Model of an ion on sidebands of two modes with a Kerr term: which of two sectors lies lower

A doublet (σz = ±1, σ₊ = σ₋† = |↑⟩⟨↓|) couples to untruncated oscillators a and b. In units of a's quantum,
H = a†a + b†b + σz + 0.5a†²a² + 0.1(a²σ₊ + a†²σ₋) + (b†σ₊ + bσ₋).
E₁ is the lowest energy among the states that H connects to |0,0,↓⟩ (no quanta in a, none in b), and E₂ the same for |0,1,↓⟩. Enclose E₂ − E₁.

Bounds are rounded outwards (lower ones down, upper ones up), and pivots are rounded down. Gaps come from the printed numbers.

First sector. a²σ₊ annihilates |0,0,↓⟩, and b†σ₊ and a†²σ₋ alternately generate |0,0,↓⟩, |0,1,↑⟩, |2,1,↓⟩, |2,2,↑⟩, |4,2,↓⟩, …. In this chain d(n) = ⟨n|H|n⟩ and β(n) = ⟨n−1|H|n⟩², counting sites from 0.
|2j,j,↓⟩: d(2j) = 2j + j − 1 + 0.5(2j)(2j−1) = 2j² + 2j − 1, β(2j) = 0.01(2j)(2j−1).
|2j,j+1,↑⟩: d(2j+1) = 2j + (j+1) + 1 + 0.5(2j)(2j−1) = 2j² + 2j + 2, β(2j+1) = j+1.
Thus d = −1, 2, 3, 6, 11, 14, 23, 26, … and β = 0, 1, 0.02, 2, 0.12, 3, 0.3, 4, ….

Second sector. a²σ₊ annihilates |0,1,↓⟩, and b†σ₊ and a†²σ₋ alternately generate |0,1,↓⟩, |0,2,↑⟩, |2,2,↓⟩, |2,3,↑⟩, |4,3,↓⟩, ….
|2j,j+1,↓⟩: d(2j) = 2j + (j+1) − 1 + 0.5(2j)(2j−1) = 2j² + 2j, β(2j) = 0.01(2j)(2j−1).
|2j,j+2,↑⟩: d(2j+1) = 2j + (j+2) + 1 + 0.5(2j)(2j−1) = 2j² + 2j + 3, β(2j+1) = j+2.
Thus d = 0, 3, 4, 7, 12, 15, 24, 27, … and β = 0, 2, 0.02, 3, 0.12, 4, 0.3, 5, ….

In the first sector, ψ = (10, −3) has Σψ² = 109 and Σdψ² = −100 + 18 = −82, and the links subtract 2(30√1) ≥ 60, so ⟨H⟩ ≤ (−82 − 60)/109 ≤ −1.302. For any weight q > 0, a link can lower the energy by at most qψ(n)² + (β/q)ψ(n−1)², by a completed square. So H ≥ diag R, with R(n) = d(n) − q(n) − β(n+1)/q(n+1) and q(0) = 0. In the second sector, q(2j) = 2(2j) and q(2j+1) = 2(j+2) give
R(2j) = 2j² + 2j − 2(2j) − 0.5 = 2j² − 2j − 0.5,
R(2j+1) = 2j² + 2j + 3 − 2(j+2) − 0.005(2j+1) = 2j² − 0.01j − 1.005.
Beyond site 3, R(n) ≥ R(4) = 3.5 ≥ x = −0.564, so there the pivots of H − x, eliminated inwards by p(n) = d(n) − x − β(n+1)/p(n+1), are at least q(n). From q(4) = 8, rounding down:
p(3): 7.564 − 0.12/8 → 7.549
p(2): 4.564 − 3/7.549 → 4.166
p(1): 3.564 − 0.02/4.166 → 3.559
p(0): 0.564 − 2/3.559 → 0.002
All are positive, so E₂ ≥ −0.564 > −1.302 ≥ E₁.

Conversely, for E₂, ψ = (10, −4) has Σψ² = 116 and Σdψ² = 48 = 48, and the links subtract 2(40√2) ≥ 113.13, so ⟨H⟩ ≤ (48 − 113.13)/116 ≤ −0.561. For E₁, q(2j) = 1.6(2j) and q(2j+1) = 3.2(j+1) give
R(2j) = 2j² + 2j − 1 − 1.6(2j) − 0.3125 = 2j² − 1.2j − 1.3125,
R(2j+1) = 2j² + 2j + 2 − 3.2(j+1) − 0.00625(2j+1) = 2j² − 1.2125j − 1.20625.
Beyond site 3, R(n) ≥ R(4) = 4.2875 ≥ x = −1.305, and from q(4) = 6.4:
p(3): 7.305 − 0.12/6.4 → 7.286
p(2): 4.305 − 2/7.286 → 4.03
p(1): 3.305 − 0.02/4.03 → 3.3
p(0): 0.305 − 1/3.3 → 0.001
Hence 0.738 ≤ E₂ − E₁ ≤ −0.561 + 1.305 = 0.744.

With more digits, and the two gaps' sum relative to the splitting of about 0.741:
last site kept | E₁ | E₂ | both gaps/splitting | decided | time
1 | [−1.30331, −1.30277] | [−0.56224, −0.56155] | 0.0017 | yes | 5 ms
2 | [−1.303198, −1.303166] | [−0.562225, −0.562150] | 1.4e-4 | yes | 6 ms
3 | [−1.303193054, −1.303192980] | [−0.56220753, −0.56220739] | 2.9e-7 | yes | 7 ms
So 0.74098545 ≤ E₂ − E₁ ≤ 0.74098567 from the last row, against 1 without the coupling. The last row's upper states have ⟨a†a⟩ ≈ 2.15e-4, ⟨b†b⟩ ≈ 0.0843 and ⟨σz⟩ ≈ −0.832, against ⟨a†a⟩ ≈ 3.31e-4, ⟨b†b⟩ ≈ 1.14 and ⟨σz⟩ ≈ −0.727 (uncertified).

With the couplings scaled by λ:
λ | E₂ − E₁
0.25 | [0.979, 0.980]
0.5 | [0.922, 0.923]
0.75 | [0.839, 0.840]
1 | [0.740, 0.741]
1.25 | [0.633, 0.634]
1.5 | [0.522, 0.523]
2 | [0.297, 0.298]